Binary alloy on the bcc lattice, with V₁, V₂, V₃ and V₅

The infinite bcc lattice consists of the integer points (x, y, z) with all three coordinates even or all odd, with metric R² = x² + y² + z². Each site has an occupation n = 0 or 1, and H = Σ V nᵢnⱼ, counting each pair once, with couplings labelled by symmetry class. A solute atom has n = 1, and a host atom n = 0.

class | R² | example | pairs per site
1 | 3 | (0,0,0) to (1,1,1) | 4
2 | 4 | (0,0,0) to (2,0,0) | 3
3 | 8 | (0,0,0) to (2,2,0) | 6
5 | 12 | (0,0,0) to (2,2,2) | 4

Bound the least energy per site E₀ at each concentration θ from 0 to 1/3, for (V₁, V₂, V₃, V₅) = (4, 1, 1, 1) and (6, 3, 4, 5).

With spatial averages θ = ⟨n⟩ and P = ⟨nᵢnⱼ⟩, the energy per site is E = 4V₁P₁ + 3V₂P₂ + 6V₃P₃ + 4V₅P₅. An inequality that holds in every state of a small cluster can be averaged over all the cluster's symmetry images. That makes it a linear constraint on these moments in any configuration, periodic or not. Below, a, b, c, … are the values on a cluster's sites, in order, and brackets give the classes of their pairs. Coexisting domains of two structures attain the chord between their points (θ, E). Kanamori's method proves a chord to be E₀ by writing E minus the chord as a sum of nonnegative terms.

For (4, 1, 1, 1), E = 16P₁ + 3P₂ + 6P₃ + 4P₅. A search of periodic cells suggests these structures, with moments (θ, P₁, P₂, P₃, P₅):
I: the pure host; (0, 0, 0, 0, 0); E = 0
II: solute atoms only where 4x − y + 2z ≡ 0 mod 9 (9-site cell, space group R-3); (1/9, 0, 0, 0, 0); E = 0
III: solute atoms only where 2x + z ≡ 0 mod 5 (5-site cell, space group I4/m); (1/5, 0, 1/15, 0, 0); E = 1/5
IV: solute atoms only where z ≡ 0 mod 3 (3-site cell, C11b order); (1/3, 0, 2/9, 1/9, 0); E = 4/3

Chord I–II is exact, as E = 16P₁ + 3P₂ + 6P₃ + 4P₅ ≥ 0.
On the 9-site cluster a (0,0,0), b (2,0,0), c (0,2,0), d (2,2,0), e (1,1,1), f (0,0,2), g (2,0,2), k (0,2,2), l (2,2,2) [ae, be, ce, de, ef, eg, ek, el in class 1; ab, ac, af, bd, bg, cd, ck, dl, fg, fk, gl, kl in 2; ad, ag, ak, bc, bf, bl, cf, cl, dg, dk, fl, gk in 3; al, bk, cg, df in 5], the integer N = a+b+c+d+e+f+g+k+l has ⟨N⟩ = 9θ and ⟨N²⟩ = 9θ + 16P₁ + 24P₂ + 24P₃ + 8P₅, so (N−1)(N−2) ≥ 0 gives L₁ = 1 − 9θ + 8P₁ + 12P₂ + 12P₃ + 4P₅ ≥ 0.
Chord II–III is exact, as E − ((9/4)θ − 1/4) = (1/4)L₁ + 14P₁ + 3P₃ + 3P₅ ≥ 0.
On the 15-site cluster a (0,0,−2), b (−1,−1,−1), c (1,1,−1), d (0,−2,0), e (−2,0,0), f (0,0,0), g (2,0,0), k (0,2,0), l (2,2,0), m (1,−1,1), o (−1,1,1), p (1,1,1), r (0,0,2), s (2,0,2), t (0,2,2), add these lines, whose means follow the arrows:
  −(a + d + e) − 3(b + c + f + m + o) − 4(g + k + l + r + s + t) − 9p → −51θ
  4(gp + kp + lp + pr + ps + pt) + 3(bf + cf + cl + fm + fo + fp + ms + ot) + 2(ac + cg + ck + dm + eo + gm + ko + mr + or) + ab + bd + be → 69P₁
  3(cp + mp + op) + 2(gl + gs + kl + kt + rs + rt) − (af + df + ef) → 18P₂
  3(bc + bm + bo) + 2(ag + ak + dg + dr + ek + er + fl + fs + ft + gk + gr + kr + ls + lt + st) + cm + co + mo → 42P₃
  3(al + bp + ds + et) + 2(gt + ks + lr) → 18P₅
  2(ap + dp + ep) − (am + ao + cd + ce + do + em) → 0, in a further class 4, with R² = 11
Over 2¹⁵ states the least sum is −9, so L₂ = 3 − 17θ + 23P₁ + 6P₂ + 14P₃ + 6P₅ ≥ 0.
On a (1,−1,−1), b (−1,1,−1), c (1,1,−1), d (0,0,0), e (2,0,0), f (0,2,0), g (2,2,0), k (−1,−1,1), l (1,−1,1), m (−1,1,1), o (1,1,1), p (0,0,2), r (2,0,2), s (0,2,2), t (2,2,2), add:
  −(a + b + k) − 2(c + e + f + g + l + m + p + r + s) − 6(d + o) → −33θ
  6do + 3(go + or + os) + 2(ad + ae + bd + bf + cd + cg + dk + dl + dm + eo + fo + kp + lr + ms + op) + ot → 46P₁
  2(co + de + df + dp + lo + mo) + gt + rt + st → 15P₂
  2(dg + dr + ds) + ab + ak + ao + bk + bo + gr + gs + ko + rs → 15P₃
  2(am + bl + ck + es + fr + gp) → 12P₅
  2(cp + em + fl) − (ag + ar + bg + bs + kr + ks) → 0, in class 4
  as + br + gk − (at + bt + kt) → 0, in a further class 7, with R² = 19
Over 2¹⁵ states the least sum is −6, so L₃ = 6 − 33θ + 46P₁ + 15P₂ + 15P₃ + 12P₅ ≥ 0.
On a cluster of 15 sites, optimized weights (not listed), checked on all 2¹⁵ states, give L₄ = 10 − 54θ + 79P₁ + 18P₂ + 36P₃ + 22P₅ ≥ 0.
Chord III–IV is not proved: E − ((17/2)θ − 361/234) = (5/26)L₂ + (1/39)L₃ + (19/234)L₄ + (466/117)P₁ + (88/117)P₅ ≥ 0 falls 5/117 short, at moments (29/117, 0, 4/39, 5/117, 0) for which no structure was found.

The formation energies E − 29θ are −29/9 (II), −28/5 (III) and −25/3 (IV). A linear program at fixed θ also bounds E₀, starting from the range that the one-site moment leaves each term alone (Fréchet's inequalities). The table gives its bound at the θ of II, III and IV as larger clusters are admitted, and the worst gap there, relative to the 17/9 by which IV beats a random arrangement with the same θ, which has E = 29/9.

θ | 1/9 | 1/5 | 1/3 | gap
each term alone (Fréchet) | 0 | 0 | 0 | 71%
plus L on ≤ 9 sites | 0 | 1/5 | 1/2 | 44%
plus L on ≤ 15 sites | 0 | 1/5 | 4/3 | 0

For (6, 3, 4, 5), E = 24P₁ + 9P₂ + 24P₃ + 20P₅. The candidates are:
I: θ = 0, E = 0
II: θ = 1/9, E = 0
III: θ = 1/5, E = 3/5
V: solute atoms only at (0,0,0), (2,0,0), (0,4,0), (2,4,0), (2,6,0), (0,0,2), (3,1,3), (0,0,4), (0,0,6), with periods (3,3,−3), (4,0,4), (0,4,4) (36-site cell, space group P3₁21); (1/4, 1/24, 1/12, 1/72, 0); E = 25/12
IV: θ = 1/3, E = 14/3

Chord I–II is exact, as E = 24P₁ + 9P₂ + 24P₃ + 20P₅ ≥ 0.
Chord II–III is exact, as E − ((27/4)θ − 3/4) = (3/4)L₁ + 18P₁ + 15P₃ + 17P₅ ≥ 0.
On the centred tetrahedron a (0,0,0), b (2,2,0), c (1,1,1), d (2,0,2), e (0,2,2) [ac, bc, cd, ce in 1; ab, ad, ae, bd, be, de in 3], N = a+b+c+d+e has ⟨N⟩ = 5θ and ⟨N²⟩ = 5θ + 8P₁ + 12P₃, so (N−1)(N−2) ≥ 0 gives L₅ = 1 − 5θ + 4P₁ + 6P₃ ≥ 0.
On a (0,0,0), b (2,2,0), c (1,1,1), d (0,0,2), e (2,2,2) [ac, bc, cd, ce in 1; ad, be in 2; ab, de in 3; ae, bd in 5], N = a+b+c+d+e has ⟨N⟩ = 5θ and ⟨N²⟩ = 5θ + 8P₁ + 4P₂ + 4P₃ + 4P₅, so (N−1)(N−2) ≥ 0 gives L₆ = 1 − 5θ + 4P₁ + 2P₂ + 2P₃ + 2P₅ ≥ 0.
On a (0,0,0), b (2,0,0), c (0,2,0), d (2,2,0), e (1,1,1), f (0,0,2), g (2,0,2), k (0,2,2) [ae, be, ce, de, ef, eg, ek in 1; ab, ac, af, bd, bg, cd, ck, fg, fk in 2; ad, ag, ak, bc, bf, cf, dg, dk, gk in 3; bk, cg, df in 5], N = a+b+c+d+2e+f+g+k has ⟨N⟩ = 9θ and ⟨N²⟩ = 11θ + 28P₁ + 18P₂ + 18P₃ + 6P₅, so (N−2)(N−3) ≥ 0 gives L₇ = 3 − 17θ + 14P₁ + 9P₂ + 9P₃ + 3P₅ ≥ 0.
On a cluster of 18 sites, optimized weights (not listed), checked on all 2¹⁸ states, give L₈ = 31 − 162θ + 112P₁ + 80P₂ + 68P₃ + 32P₅ ≥ 0.
Chord III–V is not proved: E − ((89/3)θ − 899/162) = (407/162)L₅ + (5/162)L₆ + (76/81)L₇ + (1/162)L₈ + (457/27)P₅ ≥ 0 falls 35/162 short.
Chord V–IV is not proved: E − (31θ − 107/18) = (47/18)L₅ + (5/18)L₆ + (4/9)L₇ + (1/18)L₈ + (49/3)P₅ ≥ 0 falls 5/18 short, at moments (8/27, 7/216, 19/162, 19/324, 0) for which no structure was found.
The formation energies E − 77θ are −77/9 (II), −74/5 (III), −103/6 (V) and −21 (IV). At θ = 1/3 the linear program's bound, with Fréchet's inequalities always kept, drops from 133/30 to 37/11 without L₅, 6223/1410 without L₆ and 13/3 without L₈. No other single L matters there.

The searches whose results were kept took 5 s.